Casimir bounds for Ni₁₀Cr₅ as a pentagonal cupola

Sites 1…10 are Ni²⁺ (s = 1); sites 11…15 are Cr³⁺ (s = 3/2). H = Σ J Sᵢ·Sⱼ over 25 bonds (model values, cm⁻¹):
J = 20 on the path 1–2–…–10, 1–10, 1–11, 2–11, 3–12, 4–12, 5–13, 6–13, 7–14, 8–14, 9–15, 10–15
J = 12 on 11–12, 11–15, 12–13, 13–14, 14–15
Bound E₀, the lowest of its 6.0×10⁷ energies, by splitting H into solvable pieces.

Bounds, including those in the coupled state's steps, are rounded outwards (lower ones down, upper ones up). Gaps, the slack and its shares come from the printed numbers.

If H is a sum of pieces, E₀ is at least the sum of their lowest eigenvalues. S(A) sums the spins on the sites A, so S(A)² = Σ s(s+1) + 2Σ Sᵢ·Sⱼ. Two such spins of sizes a and b, coupled to c (written a ⊗ b → c), have S(A)·S(B) = [c(c+1) − a(a+1) − b(b+1)]/2. Images are under the 10 symmetries generated by (1 2)(3 10)(4 9)(5 8)(6 7)(12 15)(13 14) and (1 3 5 7 9)(2 4 6 8 10)(11 12 13 14 15).

Minimizing each bond, E₀ ≥ −10×20×1×(1 + 1) − 10×20×1×(3/2 + 1) − 5×12×(3/2)×(3/2 + 1) = −1125. That would need S₁₁·S(1,2,12,15) = −2×2.5 − 2×3.75 = −12.5, below its minimum −9.

A star is a site with some of its neighbours. A linear program shares the couplings among stars:
  6 S₁₁·S(1,2,12,15) ≥ −6×(3/2)×(5 + 1) = −54 [5 images]
  10 S₁·S(2,10,11) ≥ −10×1×(7/2 + 1) = −45 [10 images]
  4 S₁₁·S(1,2) ≥ −4×(3/2)×(2 + 1) = −18; likewise S₁₂·S(3,4), S₁₃·S(5,6), S₁₄·S(7,8) and S₁₅·S(9,10)
Pairs in several pieces get their full J: 2×10 = 20 on 1–2, 1–10; 10 + 6 + 4 = 20 on 1–11; 2×6 = 12 on 11–12 (and pairs equivalent by symmetry). So E₀ ≥ −5×54 − 10×45 − 5×18 = −810. No weights do better: ⟨Sᵢ·Sⱼ⟩ = −1.25 on 1–2; −1 on 1–10; −2.25 on 1–11, 11–12 (and images) obeys all such inequalities at this energy. But it makes S(1,2,11)² = 7.75 + 2×(−1.25 − 2×2.25) = −3.75, below its minimum 0.75.

Adding triangles:
  10 S(1,2,11)² ≥ 10×(1/2)×(3/2) = 7.5; likewise S(3,4,12)², S(5,6,13)², S(7,8,14)² and S(9,10,15)²
  6 S₁₁·S(12,15) ≥ −6×(3/2)×(3 + 1) = −36; likewise S₁₂·S(11,13), S₁₃·S(12,14), S₁₄·S(13,15) and S₁₅·S(11,14)
  20 S₁·S₁₀ ≥ −20×1×(1 + 1) = −40; likewise S₂·S₃, S₄·S₅, S₆·S₇ and S₈·S₉
Pairs in several pieces get their full J: 2×6 = 12 on 11–12 (and pairs equivalent by symmetry). Subtract the squares' s(s+1) terms, 100×2 + 50×3.75 = 387.5. So E₀ ≥ 5×7.5 − 5×36 − 5×40 − 387.5 = −730. Bicliques such as S(1,15)·S(10,11) gain nothing.

S(A)², S(B)² and S(A)·S(B) commute, so mixed pieces are solvable too, bonded or not:
  −S(1,2,11)·S(3,4,12) + 0.425 S(1,2,11)² + 0.425 S(3,4,12)² is least at 1/2 ⊗ 1/2 → 1: −0.25 + 0.425×0.75 + 0.425×0.75 = 0.3875 [5 images]
  −0.25 S(1,11,12)·S(9,14,15) + 0.125 S(1,11,12)² + 0.075 S(9,14,15)² is least at 4 ⊗ 4 → 8: −0.25×16 + 0.125×20 + 0.075×20 = 0 [10 images]
  −0.3 S(1,14)·S(9,11,12,15) + 0.125 S(1,14)² + 0.125 S(9,11,12,15)² is least at 1/2 ⊗ 1/2 → 1: −0.3×0.25 + 0.125×0.75 + 0.125×0.75 = 0.1125 [10 images]
  −0.65 S(1,2)·S(11,12,15) + 0.2 S(1,2)² + 0.25 S(11,12,15)² is least at 2 ⊗ 5/2 → 9/2: −0.65×5 + 0.2×6 + 0.25×8.75 = 0.1375 [5 images]
  5.65 S₁₁·S(1,2,12,15) + 0.85 S(1,2,12,15)² is least at 3/2 ⊗ 4 → 5/2: 5.65×(−7.5) + 0.85×20 = −25.375 [5 images]
  9.75 S₁·S(2,10,11) + 1.6 S(2,10,11)² is least at 1 ⊗ 5/2 → 3/2: 9.75×(−3.5) + 1.6×8.75 = −20.125 [10 images]
  −1.65 S(1,4)·S(2,3) + 0.5 S(1,4)² + 0.75 S(2,3)² is least at 0 ⊗ 0 → 0: −1.65×0 + 0.5×0 + 0.75×0 = 0 [5 images]
  −2.55 S₁·S₁₅ ≥ −2.55×1×(3/2) = −3.825; likewise S₂·S₁₂, S₃·S₁₁, S₄·S₁₃, S₅·S₁₂, S₆·S₁₄, S₇·S₁₃, S₈·S₁₅, S₉·S₁₄ and S₁₀·S₁₁
Pairs in several pieces get their full J: 2×9.75 + 1.7 + 2×0.85 + 0.4 − 2×1.65 = 20 on 1–2; 3.2 − 0.25 − 0.3 − 1 − 1.65 = 0 on 1–3; 1 − 1 = 0 on 1–4; 2×9.75 + 1.5 − 1 = 20 on 1–10; 9.75 + 5.65 + 3.2 + 2×0.85 + 2×0.25 + 0.15 − 0.3 − 0.65 = 20 on 1–11; 1.7 + 2×0.25 − 0.25 − 0.3 − 0.65 − 1 = 0 on 1–12; 0.25 − 0.25 = 0 on 1–13, 1–14; 3.2 + 1.7 + 0.15 − 0.25 − 2×0.3 − 0.65 − 1 − 2.55 = 0 on 1–15; 2×5.65 + 2×0.5 + 6×0.25 + 2×0.15 − 2×0.25 − 2×0.3 − 1 = 12 on 11–12; 1.7 + 0.5 + 2×0.25 − 6×0.25 − 4×0.3 = 0 on 11–13 (and pairs equivalent by symmetry). Subtract the squares' s(s+1) terms, 68×2 + 41.5×3.75 = 291.625. So E₀ ≥ 5×0.3875 + 10×0.1125 + 5×0.1375 − 5×25.375 − 10×20.125 − 10×3.825 − 291.625 = −654.25.

Any state's mean energy bounds E₀ from above. A collinear state with 3, 4, 7, 8, 10, 11, 13 down frustrates 1–2, 3–4, 5–6, 7–8, 9–15, 14–15 and gives −9×30 − 4×27 − 6×20 + 4×20 + 27 + 30 = −361. In a coupled state Sᵢ acts as gᵢS(A) (projection theorem), with g = 1 at first. Joining A to B adds the energy K times the product S(A)·S(B), where K = Σ J gᵢgⱼ over the bonds between them:
  Align S(2,12) to 5/2: g = 2/5 for s = 1 and 3/5 for s = 3/2.
  Align S(6,14) to 5/2: g = 2/5 for s = 1 and 3/5 for s = 3/2.
  Align S(8,15) to 5/2: g = 2/5 for s = 1 and 3/5 for s = 3/2.
  S(8,15) with S₉, 5/2 ⊗ 1 → 3/2: product (3.75 − 8.75 − 2)/2 = −3.5, K = 20×(2/5) + 20×(3/5) = 20, energy −70; g scales by (8.75 − 3.5)/3.75 = 7/5 and −2/5.
  S(6,14) with S₇, 5/2 ⊗ 1 → 3/2: product (3.75 − 8.75 − 2)/2 = −3.5, K = 20×(2/5) + 20×(3/5) = 20, energy −70; g scales by (8.75 − 3.5)/3.75 = 7/5 and −2/5.
  S(2,12) with S₃, 5/2 ⊗ 1 → 3/2: product (3.75 − 8.75 − 2)/2 = −3.5, K = 20×(2/5) + 20×(3/5) = 20, energy −70; g scales by (8.75 − 3.5)/3.75 = 7/5 and −2/5.
  S₁ with S(8,9,15), 1 ⊗ 3/2 → 5/2: product (8.75 − 2 − 3.75)/2 = 1.5, K = 0, energy 0; g scales by (2 + 1.5)/8.75 = 2/5 and 3/5.
  S(6,7,14) with S₁₃, 3/2 ⊗ 3/2 → 1: product (2 − 3.75 − 3.75)/2 = −2.75, K = 20×(14/25) + 12×(21/25) = 21.28, energy −58.52; g scales by 1/2 and 1/2.
  S(1,8,9,15) with S₁₀, 5/2 ⊗ 1 → 3/2: product (3.75 − 8.75 − 2)/2 = −3.5, K = 20×(2/5) + 20×(−6/25) + 20×(63/125) = 13.28, energy −46.48; g scales by (8.75 − 3.5)/3.75 = 7/5 and −2/5.
  S₄ with S(6,7,13,14), 1 ⊗ 1 → 2: product (6 − 2 − 2)/2 = 1, K = 0, energy 0; g scales by 1/2 and 1/2.
  S(4,6,7,13,14) with S₅, 2 ⊗ 1 → 1: product (2 − 6 − 2)/2 = −3, K = 20×(1/2) + 20×(7/50) + 20×(1/4) = 17.8, energy −53.4; g scales by (6 − 3)/2 = 3/2 and −1/2.
  S(1,8,9,10,15) with S(2,3,12), 3/2 ⊗ 3/2 → 3: product (12 − 3.75 − 3.75)/2 = 2.25, K = 20×(14/25)×(14/25) = 6.272, energy 14.112; g scales by 1/2 and 1/2.
  S(1,2,3,8,9,10,12,15) with S(4,5,6,7,13,14), 3 ⊗ 1 → 2: product (6 − 12 − 2)/2 = −4, K = 20×(−1/5)×(3/4) + 20×(−3/20)×(147/625) + 20×(147/625)×(63/200) + 20×(21/50)×(3/4) + 12×(3/8)×(21/50) + 12×(63/200)×(441/1250) > 7.2997, energy < −29.198; g scales by (12 − 4)/6 = 4/3 and −1/3.
  S(1…10,12,13,14,15) with S₁₁, 2 ⊗ 3/2 → 1/2: product (0.75 − 6 − 3.75)/2 = −4.5, K = 2×20×(28/75) + 12×(14/25) + 12×(294/625) = 51184/1875, energy −122.8416.
So E₀ ≤ −3×70 − 58.52 − 46.48 − 53.4 + 14.112 − 29.198 − 122.8416 < −506.32, with S = 1/2.

method | certified E₀ | relative gap to −563.60
25 bonds | ≥ −1125.00 | 99.6%
+ 95 stars | ≥ −810.00 | 44%
+ 5 triangles | ≥ −730.00 | 30%
+ 5 bicliques | ≥ −730.00 | 30%
60 pieces as above | ≥ −654.25 | 16%
best mixed pieces found on pairs, ≤ 6 connected sites, stars or bicliques (0.2 s) | ≥ −651.15 | 16%
SDP, ⟨O†O⟩ ≥ 0 for O linear in the spins (14 moments, <0.1 s) | ≥ −769.53 | 37%
SDP, O quadratic (609 moments, 1 s) | ≥ −584.42 | 3.7%
collinear | ≤ −361.00 | 36%
coupled | ≤ −506.32 | 10%
matrix-product state (80 multiplets kept, S = 1/2, 2 s) | ≤ −563.60 | 0

Uncertified ⟨Sᵢ·Sⱼ⟩, averaged over images, in the matrix-product state (coupled state in brackets): 0.36 (0.37) on 1–2, −1.56 (−1.42) on 1–10, −1.63 (−1.53) on 1–11, −1.98 (−1.60) on 11–12. The last split's slack, −563.6 + 654.25 = 90.65, divides among its pieces by how far their means in that state (from unrounded correlations) exceed their minima:
piece | mean | minimum | share with images
9.75 S₁·S(2,10,11) + 1.6 S(2,10,11)² | −17.5 | −20.125 | 29%
−1.65 S(1,4)·S(2,3) + 0.5 S(1,4)² + 0.75 S(2,3)² | 2.1 | 0 | 12%
5.65 S₁₁·S(1,2,12,15) + 0.85 S(1,2,12,15)² | −23.3 | −25.375 | 11%
−S(1,2,11)·S(3,4,12) + 0.425 S(1,2,11)² + 0.425 S(3,4,12)² | 2.45 | 0.3875 | 11%
−0.3 S(1,14)·S(9,11,12,15) + 0.125 S(1,14)² + 0.125 S(9,11,12,15)² | 1.07 | 0.1125 | 11%
−2.55 S₁·S₁₅ | −2.94 | −3.825 | 10%
−0.65 S(1,2)·S(11,12,15) + 0.2 S(1,2)² + 0.25 S(11,12,15)² | 1.9 | 0.1375 | 10%
−0.25 S(1,11,12)·S(9,14,15) + 0.125 S(1,11,12)² + 0.075 S(9,14,15)² | 0.62 | 0 | 7%
Rounding makes the shares total 101%.